Casimir inequalities for a spin-(½, 5/2) Heisenberg strip with two sites, two triangles and three squares per cell

Each cell n ∈ ℤ has spins aₙ and bₙ of lengths ½ and 5/2 (ħ = 1), and

H = Σₙ [aₙ·bₙ + bₙ·aₙ₊₁ + aₙ·bₙ₊₁ + bₙ·aₙ₊₂ + aₙ·aₙ₊₂].

Bound the ground-state energy per cell, e, in exact rationals by adding angular momenta.

Bounds are rounded outwards (lower ones down, upper ones up), but a fraction's decimal after ≈ is rounded to the nearest. The gap and percentages come from the printed bounds, and the one after “at most” is rounded up.

Averaged over n, let x = ⟨aₙ·bₙ + bₙ·aₙ₊₁⟩/2, y = ⟨aₙ·bₙ₊₁ + bₙ·aₙ₊₂⟩/2 and z = ⟨aₙ·aₙ₊₂⟩, so that e = 2x + 2y + z. A block here is two groups of spins, with one coupling inside each and one between them. The pairs in a group of total length A add up to [A(A + 1) − Σs(s + 1)]/2, and groups of lengths A ≥ B have a scalar product in [−B(A + 1), AB]. A block's lowest level, averaged over its images under the lattice's symmetries, is a linear inequality on the means, and a linear program combines these.

Single bonds give x ≥ −7/4, y ≥ −7/4 and z ≥ −3/4, so e ≥ −7/2 − 7/2 − 3/4 = −31/4 = −7.75.

Blocks of three spins:
- a₂·(b₁ + b₂) ≥ −½×(5 + 1), so x ≥ −3/2 (the last optimum had −7/4).
- With a₁ + a₃ of length 0 or 1, 2 b₁·(a₁ + a₃) + 7 a₁·a₃ is at least 0 − 21/4 = −21/4 or −7 + 7/4 = −21/4, so 2x + 2y + 7z ≥ −21/4 (was −49/4).
- a₃·(b₁ + b₄) ≥ −½×(5 + 1), so y ≥ −3/2 (was −7/4).
Then e = (12/7)x + (1/7)(2x + 2y + 7z) + (12/7)y ≥ −18/7 − 3/4 − 18/7 = −165/28 ≈ −5.8929. An optimal point is x = −3/2, y = −3/2, z = 3/28.

Blocks of four spins:
- a₂·(b₁ + b₂ + b₃) ≥ −½×(15/2 + 1), so 2x + y ≥ −17/4 (was −9/2).
- a₃·(b₁ + b₂ + b₄) ≥ −½×(15/2 + 1), so x + 2y ≥ −17/4 (was −9/2).
- With a₁ + a₃ of length 0 or 1, (a₁ + a₃)·(b₁ + b₂) + 6 a₁·a₃ is at least 0 − 9/2 = −9/2 or −6 + 3/2 = −9/2, so x + y + 3z ≥ −9/4 (was −75/28).
Then e = (5/9)(2x + y) + (5/9)(x + 2y) + (1/3)(x + y + 3z) ≥ −85/36 − 85/36 − 3/4 = −197/36 ≈ −5.4722. An optimal point is x = −17/12, y = −17/12, z = 7/36.

Blocks of five spins:
- a₃·(b₁ + b₂ + b₃ + b₄) ≥ −½×(10 + 1), so x + y ≥ −11/4 (was −17/6).
Then e = (5/3)(x + y) + (1/3)(x + y + 3z) ≥ −55/12 − 3/4 = −16/3 ≈ −5.3333. An optimal point is x = −5/4, y = −3/2, z = 1/6. Such blocks of six gain nothing in x, y and z alone.

Bring in the uncoupled p = ⟨bₙ·bₙ₊₁⟩, q = ⟨bₙ·bₙ₊₂⟩, r = ⟨aₙ·bₙ₊₂ + bₙ·aₙ₊₃⟩/2 and t = ⟨bₙ·bₙ₊₃⟩, which must cancel in the end:
- With a₂ + a₄ of length 0 or 1, (a₂ + a₄)·(b₁ + b₂ + b₃ + b₄) + 11 a₂·a₄ is at least 0 − 33/4 = −33/4 or −11 + 11/4 = −33/4, so 4x + 2y + 11z + 2r ≥ −33/4.
- With a₁ + b₁ + b₂ of length ½, 3/2, 5/2, 7/2, 9/2 or 11/2, −11 b₃·(a₁ + b₁ + b₂) + 5 (a₁·b₁ + a₁·b₂ + b₁·b₂) is at least −115/2, −155/2, −185/2, −205/2, −215/2 or −215/2, so 5x + 5y − 6p − 11q − 11r ≥ −215/2.
- With b₁ + a₂ + b₃ of length ½, 3/2, 5/2, 7/2, 9/2 or 11/2, −11 b₄·(b₁ + a₂ + b₃) + 5 (b₁·a₂ + b₁·b₃ + a₂·b₃) is at least −115/2, −155/2, −185/2, −205/2, −215/2 or −215/2, so 5x + 5y − 11p + 5q − 11r − 11t ≥ −215/2.
- With b₁ + b₂ + b₄ of length ½, 3/2, 5/2, 7/2, 9/2, 11/2, 13/2 or 15/2, 15 a₃·(b₁ + b₂ + b₄) + b₁·b₂ + b₁·b₄ + b₂·b₄ is at least −24, −30, −35, −39, −42, −44, −45 or −45, so 15x + 30y + p + q + t ≥ −45.
- Of the 11 choices of length for b₁ + b₂ + b₃ + b₄, 20 a₃·(b₁ + b₂ + b₃ + b₄) + b₁·b₂ + b₁·b₃ + b₁·b₄ + b₂·b₃ + b₂·b₄ + b₃·b₄ is least at 9 and 10, the first giving −100 + 55/2 = −145/2, so 40x + 40y + 3p + 2q + t ≥ −145/2.
- With b₁ + b₃ of length 0, 1, 2, 3, 4 or 5, −2 b₂·(b₁ + b₃) + b₁·b₃ is at least −35/4, −51/4, −63/4, −71/4, −75/4 or −75/4, so −4p + q ≥ −75/4.
Then e = (1858/32799)(x + y + 3z) + (825/10933)(4x + 2y + 11z + 2r) + (314/32799)(5x + 5y − 6p − 11q − 11r) + (136/32799)(5x + 5y − 11p + 5q − 11r − 11t) + (110/10933)(15x + 30y + p + q + t) + (1166/32799)(40x + 40y + 3p + 2q + t) + (112/32799)(−4p + q) ≥ −2787/21866 − 27225/43732 − 33755/32799 − 14620/32799 − 4950/10933 − 2915/1131 − 700/10933 = −697837/131196 ≈ −5.3190.

All two-group blocks of up to six among nine consecutive spins (ordered a₁, b₁, a₂, …), with 12 unknowns, give e ≥ −5.2694 from 10 inequalities, a separate certificate that is not printed. The uncoupled p, q, r and t were picked with hindsight, by trying subsets of the means in this program's certificate.

From above, take products of blocks in which two groups at full length are coupled to their least total spin. The projection theorem gives the moments, and a bond between blocks has their product. Periods of 1, 2, 3 and 4 cells were searched.
- Single spins, repeated every cell: point a₁ up and b₁ down. Then x = −5/4, y = −5/4 and z = 1/4, so e ≤ −19/4 = −4.75.
- Pairs: nothing lower was found.
- Up to four spins, repeated every three cells: couple b₁ + b₂ + b₃ (spin 15/2) with a₃ to total spin 7, pointing down, so that, for example, ⟨b₁·a₃⟩ = −17/12, ⟨bᶻ₁⟩ = −119/48 and ⟨aᶻ₃⟩ = 7/16; point a₁, a₂ up. Then x = (−4×119/96 − 2×17/12)/6 = −187/144, y = (−4×119/96 − 833/768 − 17/12)/6 = −5729/4608 and z = (2×7/32 + 1/4)/3 = 11/48, so e ≤ −11185/2304 ≈ −4.8546.

Numerically, locally translation-invariant density matrices on 7 spins certify e ≥ −5.279 (6 s for the best cluster tried), and a matrix-product state of bond dimension 32 certifies e ≤ −5.243 (1 s). The gap between the rational bounds −5.2694 (from all two-group blocks) and −11185/2304 is 0.415, about 7.9% of |e| ≈ 5.243. By the numerical bounds, the rational lower bound's own error is at most 7% of that gap.

The matrix-product state has x = −1.3740, y = −1.3612, z = 0.2268, p = 6.1955, q = 6.1318, r = −1.1233 and t = 6.0687 (uncertified). Its excess over −697837/131196, which includes its own error, is the sum of each inequality's slack times its multiplier:

inequality | slack | multiplier | product
x + y + 3z ≥ −9/4 | 0.1952 | 1858/32799 | 0.0111
4x + 2y + 11z + 2r ≥ −33/4 | 0.2798 | 825/10933 | 0.0211
5x + 5y − 6p − 11q − 11r ≥ −215/2 | 1.5575 | 314/32799 | 0.0149
5x + 5y − 11p + 5q − 11r − 11t ≥ −215/2 | 1.9331 | 136/32799 | 0.0080
15x + 30y + p + q + t ≥ −45 | 1.9500 | 110/10933 | 0.0196
40x + 40y + 3p + 2q + t ≥ −145/2 | 0.0108 | 1166/32799 | 0.0004
−4p + q ≥ −75/4 | 0.0998 | 112/32799 | 0.0003

These products, from the rounded means, add up to 0.0754.